17 + 8 unequal charges on the sphere S² with the Yukawa repulsion exp(−2r)/r

25 classical particles lie on the unit sphere in ℝ³: 17 of kind A with charge q = 1 and 8 of kind B with charge q = 6. A pair at chord distance r has the energy qq′ times exp(−2r)/r. Enclose the lowest total energy E₀.

Bounds are rounded outwards (lower ones down, upper ones up). Unless stated otherwise, gaps come from the printed bounds.

Write exp(−2r)/r as f(t), with t = x·y = 1 − r²/2. The zonal polynomials of S² are P₁ = t, P₂ = (3t² − 1)/2, P₃ = (5t³ − 3t)/2, P₄ = (35t⁴ − 30t² + 3)/8, … By the addition theorem, Σ_ij z_i z_j P_k(t_ij) ≥ 0 for any weights z.

First take z = q. Then any h = Σ c_k P_k ≤ f with c₁, c₂, … ≥ 0 gives E₀ ≥ [4225c₀ − 305h(1)]/2, as Σq = 65 and Σq² = 305. That is the Delsarte–Yudin problem for M = 845/61 ≈ 13.852 equal particles. If their low multipoles vanished, a particle's partners would have Σ t^j = M⟨t^j⟩ − 1, with the uniform average ⟨t^j⟩, that is −1, 3.6175, −1, 1.7705, −1, 0.9789, … The best h of degree m touches f at the nodes t of their Gauss or Radau rule, with weights w, and proves 152.5 Σ w f. The table uses the unrounded t and w.
m | t (w) | f(t) | lower bound
1 | −0.078 (12.85) | 0.03614 | 70.8
2 | −1 (3.14), 0.221 (9.71) | 0.009158, 0.06598 | 102.0
3 | −0.627 (6.14), 0.424 (6.72) | 0.01503, 0.1088 | 125.5
4 | −1 (1.28), −0.403 (6.09), 0.497 (5.49) | 0.009158, 0.02096, 0.1341 | 133.4
5 | −0.861 (2.5), −0.276 (5.31), 0.519 (5.04) | 0.01094, 0.02562, 0.1435 | 135.3

A single h touches f at the same t for all pairs, whatever their charges. Instead give pairs of the kinds a and b their own h_ab = c_ab + Σ G_k[a, b] P_k ≤ f. If the matrices G_k are positive semidefinite, each multipole term T_k = ½ Σ_ij q_i q_j G_k[a_i, a_j] P_k(t_ij) is nonnegative, and E is a constant plus Σ_pairs qq′(f − h_ab) + Σ T_k. A certificate of degree 4, checked in interval arithmetic, is
h_AA = 0.11147 + 0.2612 P₁ + 0.2463 P₂ + 0.1912 P₃ + 0.1037 P₄
h_AB = 0.10765 + 0.2069 P₁ + 0.1728 P₂ + 0.1025 P₃ + 0.0381 P₄
h_BB = 0.09425 + 0.1639 P₁ + 0.1213 P₂ + 0.0565 P₃ + 0.014 P₄
The G_k pass an exact positivity test, with determinants 3.1×10⁻⁶, 1.6×10⁻⁵, 0.00030, 1.9×10⁻⁷. The constant is qq′c_ab for each pair, less ½q² Σ_k G_k[a, a] for each particle:
E₀ ≥ 136 × 0.11147 + 816 × 0.10765 + 1008 × 0.09425 − 8.5 × 0.8024 − 144 × 0.3557 = 139.96512.

Semidefinite programs give the best certificates. The middle columns are the dual optimum's nearest shell with at least 0.05 partners, as t (partners), and are uncertified.
degree | A around A | A around B | B around B | lower bound | seconds
1 | 0.037 (16) | −0.041 (17) | −0.123 (7) | 71.2 | 0.08
2 | 0.38 (13.25) | 0.273 (12.24) | 0.152 (5.46) | 103.5 | 0.08
4 | 0.727 (8.43) | 0.569 (5.71) | 0.38 (3.72) | 140.2 | 0.1
6 | 0.831 (4.49) | 0.626 (5.45) | 0.378 (3.47) | 147.95 | 0.2
8 | 0.855 (2.27) | 0.664 (6.06) | 0.381 (2.56) | 150.25 | 0.2
13 | 0.856 (1.68) | 0.681 (5.97) | 0.41 (1.72) | 151.169 | 0.4
22 | 0.857 (1.68) | 0.682 (5.94) | 0.408 (1.76) | 151.176 | 1.1

The best of 800 numerical descents (point group C1) has its nearest pairs in these ranges (up to four in a row).
pairs | t (partners) | energy of all such pairs
A around A | 0.88 to 0.74 (2.12), 0.58 to 0.33 (2.71), 0.27 to 0.24 (0.24), 0.17 to −0.09 (4.94) | 17.079
A around B | 0.73 to 0.63 (5.25), 0.5 (0.13), 0.37 to 0.15 (2.25), 0.07 to 0.01 (0.5) | 83.825
B around B | 0.44 to 0.32 (2.25), 0.12 (0.25), 0.06 to −0.06 (1.75), −0.29 (0.25) | 50.722
So 151.176 ≤ E₀ ≤ 151.626. Relative to the upper bound, the gap is 11% with a single h of degree 5, and with matrices 53% at degree 1, 32% at 2, 7.5% at 4, 2.4% at 6, 0.91% at 8, 0.30% at 13 and 0.30% at 22.

From unrounded values, the last gap comes from f − h on AB pairs (27%), f − h on AA pairs (10%), T₃ (8%), T₁ (7%) and other terms, each no larger (48% in all). In the degree-22 certificate, the top eigenvectors of G₁, G₂, …, times the charges, weight a B 4.24, 3.57, 2.75, 1.84, 0.93, 0.06, −0.7, −1.29 times as much as an A, against the charge ratio 6.